Three lower bounds compared for a sextic potential in three dimensions

(a) A particle in three dimensions has H = −∇² + V with V = r⁶/20 + 4r⁴ + r²/4 (ħ²/2m = 1). E₀ is its lowest energy with angular momentum ℓ = 1. Bound E₀ by a solvable potential, by a factorization and by Temple's inequality.
(b) As in (a), with V = r⁶/5 + 4r⁴ + r²/4.

Bounds are rounded outwards (lower ones down, upper ones up), and energy variances are rounded up. Gaps, percentages and ratios of misses come from the rounded numbers as printed.

(a) Writing ψ = rYf(r), with Y a spherical harmonic, makes f a radial function in 5 dimensions, with ∇²f = f″ + 4f′/r and weight r⁴.

The harmonic potential V₀ = 64r²/9 has levels eₙ = (8/3)(4n + 5). Since
  V − V₀ + 35/12 = r⁶/20 + 4r⁴ − 247r²/36 + 35/12 = (r² − 1)²(r²/20 + 1/10) + 4(r² − 151/180)² + 7/4050 ≥ 0
min–max gives E₀ ≥ 40/3 − 35/12 = 125/12.

For real W(r), integrating ‖f′ + Wf‖² by parts gives H = A†A + U, with A = d/dr + W and U = V + div W − W², where div W = W′ + 4W/r (it is enough to treat f that vanish near r = 0). As A†A ≥ 0, E₀ ≥ inf U, and a number lies under U if the difference can be written with no negative term. With W = br² + a, U = r⁶/20 + (4 − b²)r⁴ + (1/4 − 2ab)r² + 6br − a² + 4a/r, and inf U is largest near a = 0.965 and b = 2.04. For W = 61r²/30 + 14/15,
  div W = 61r/5 + 56/(15r) and W² = 3721r⁴/900 + 854r²/225 + 196/225
  U = r⁶/20 − 121r⁴/900 − 3191r²/900 + 61r/5 − 196/225 + 56/(15r)
  r(U − 56/5) = r⁷/20 − 121r⁵/900 − 3191r³/900 + 61r²/5 − 2716r/225 + 56/15 = (r − 2)²[(r − 3/4)²(r³/20 + 233r²/900 + 1456r/2025 + 224/135) + 211r³/25920 + 253r²/43200] + 29r⁶/1800 + 41r⁵/1200 ≥ 0
so E₀ ≥ 56/5 = 11.2.

Let E₁ be the next level in this sector. The harmonic potential V₀ = 9r² has levels eₙ = 3(4n + 5). Since
  V − V₀ + 19/4 = r⁶/20 + 4r⁴ − 35r²/4 + 19/4 = (r² − 1)²(r²/20 + 23/10) + (9/5)(r² − 7/6)² ≥ 0
min–max gives E₁ ≥ 27 − 19/4 = 89/4. If E₁ ≥ ρ, then (H − E₀)(H − ρ) ≥ 0, so a state of mean energy η < ρ and variance σ² gives Temple's bounds η − σ²/(ρ − η) ≤ E₀ ≤ η.

For f = φ = e^(−3r²/2), (H − 15)f = (r⁶/20 + 4r⁴ − 35r²/4)φ. Averaging over the normalized φ², ⟨rⁿ⁺²⟩/⟨rⁿ⟩ = (n + 5)/6, so ⟨r²⟩ = 5/6, ⟨r⁴⟩ = 35/36, ⟨r⁶⟩ = 35/24, ⟨r⁸⟩ = 385/144, ⟨r¹⁰⟩ = 5005/864 and ⟨r¹²⟩ = 25025/1728. Then
  (f, (H − 15)f) = ⟨r⁶/20 + 4r⁴ − 35r²/4⟩ = 7/96 + 35/9 − 175/24 = −959/288
  ‖(H − 15)f‖² = ⟨r¹²/400 + 2r¹⁰/5 + 121r⁸/8 − 70r⁶ + 1225r⁴/16⟩ = 1001/27648 + 1001/432 + 46585/1152 − 1225/12 + 42875/576 = 418705/27648
so η = 15 − 959/288 = 3361/288 and σ² = 418705/27648 − (959/288)² < 4.06. Thus E₀ ≥ 3361/288 − 4.06/(89/4 − 3361/288) > 11.28.

So 11.28 ≤ E₀ ≤ 11.68, a gap of 3.5% of the height above the bottom of the well. Numerically (uncertified) E₀ ≈ 11.555. On the same scale the lower bounds 10.41, 11.20 and 11.28 miss it by 9.9%, 3.1% and 2.4%, and the upper by 1.1%. Here Temple's inequality comes 0.355/0.275 ≈ 1.3 times closer than the factorization.

(b) The harmonic potential V₀ = 9r² has levels eₙ = 3(4n + 5). Since
  V − V₀ + 23/5 = r⁶/5 + 4r⁴ − 35r²/4 + 23/5 = (r² − 1)²(r²/5 + 343/80) + (9/80)(r² − 5/3)² ≥ 0
min–max gives E₀ ≥ 15 − 23/5 = 52/5.

With W = br² + a, U = r⁶/5 + (4 − b²)r⁴ + (1/4 − 2ab)r² + 6br − a² + 4a/r, and inf U is largest near a = 0.916 and b = 2.17. For W = 43r²/20 + 37/40,
  div W = 129r/10 + 37/(10r) and W² = 1849r⁴/400 + 1591r²/400 + 1369/1600
  U = r⁶/5 − 249r⁴/400 − 1491r²/400 + 129r/10 − 1369/1600 + 37/(10r)
  r(U − 172/15) = r⁷/5 − 249r⁵/400 − 1491r³/400 + 129r²/10 − 59147r/4800 + 37/10 = (r − 3/4)²[(r − 3/2)²(r³/5 + 9r²/10 + 341r/180 + 27917/9600) + 127r³/1800 + 493r²/3200] + 293r/153600 + 4001/204800 ≥ 0
so E₀ ≥ 172/15 > 11.46.

The harmonic potential V₀ = 9r² has levels eₙ = 3(4n + 5). Since
  V − V₀ + 37/8 = r⁶/5 + 4r⁴ − 35r²/4 + 37/8 = (r² − 1)²(r²/5 + 173/40) + (3/40)(r² − 2)² ≥ 0
min–max gives E₁ ≥ 27 − 37/8 = 179/8.

For f = φ = e^(−7r²/4), (H − 35/2)f = (r⁶/5 + 4r⁴ − 12r²)φ. Averaging over the normalized φ², ⟨rⁿ⁺²⟩/⟨rⁿ⟩ = (n + 5)/7, so ⟨r²⟩ = 5/7, ⟨r⁴⟩ = 5/7, ⟨r⁶⟩ = 45/49, ⟨r⁸⟩ = 495/343, ⟨r¹⁰⟩ = 6435/2401 and ⟨r¹²⟩ = 96525/16807. Then
  (f, (H − 35/2)f) = ⟨r⁶/5 + 4r⁴ − 12r²⟩ = 9/49 + 20/7 − 60/7 = −271/49
  ‖(H − 35/2)f‖² = ⟨r¹²/25 + 8r¹⁰/5 + 56r⁸/5 − 96r⁶ + 144r⁴⟩ = 3861/16807 + 10296/2401 + 792/49 − 4320/49 + 720/7 = 594549/16807
so η = 35/2 − 271/49 = 1173/98 and σ² = 594549/16807 − (271/49)² < 4.79. Thus E₀ ≥ 1173/98 − 4.79/(179/8 − 1173/98) > 11.50.

So 11.50 ≤ E₀ ≤ 11.97, a gap of 4.0% of the height above the bottom of the well. Numerically (uncertified) E₀ ≈ 11.733. On the same scale the lower bounds 10.40, 11.46 and 11.50 miss it by 11%, 2.3% and 2.0%, and the upper by 2.0%. Here Temple's inequality comes 0.273/0.233 ≈ 1.2 times closer than the factorization.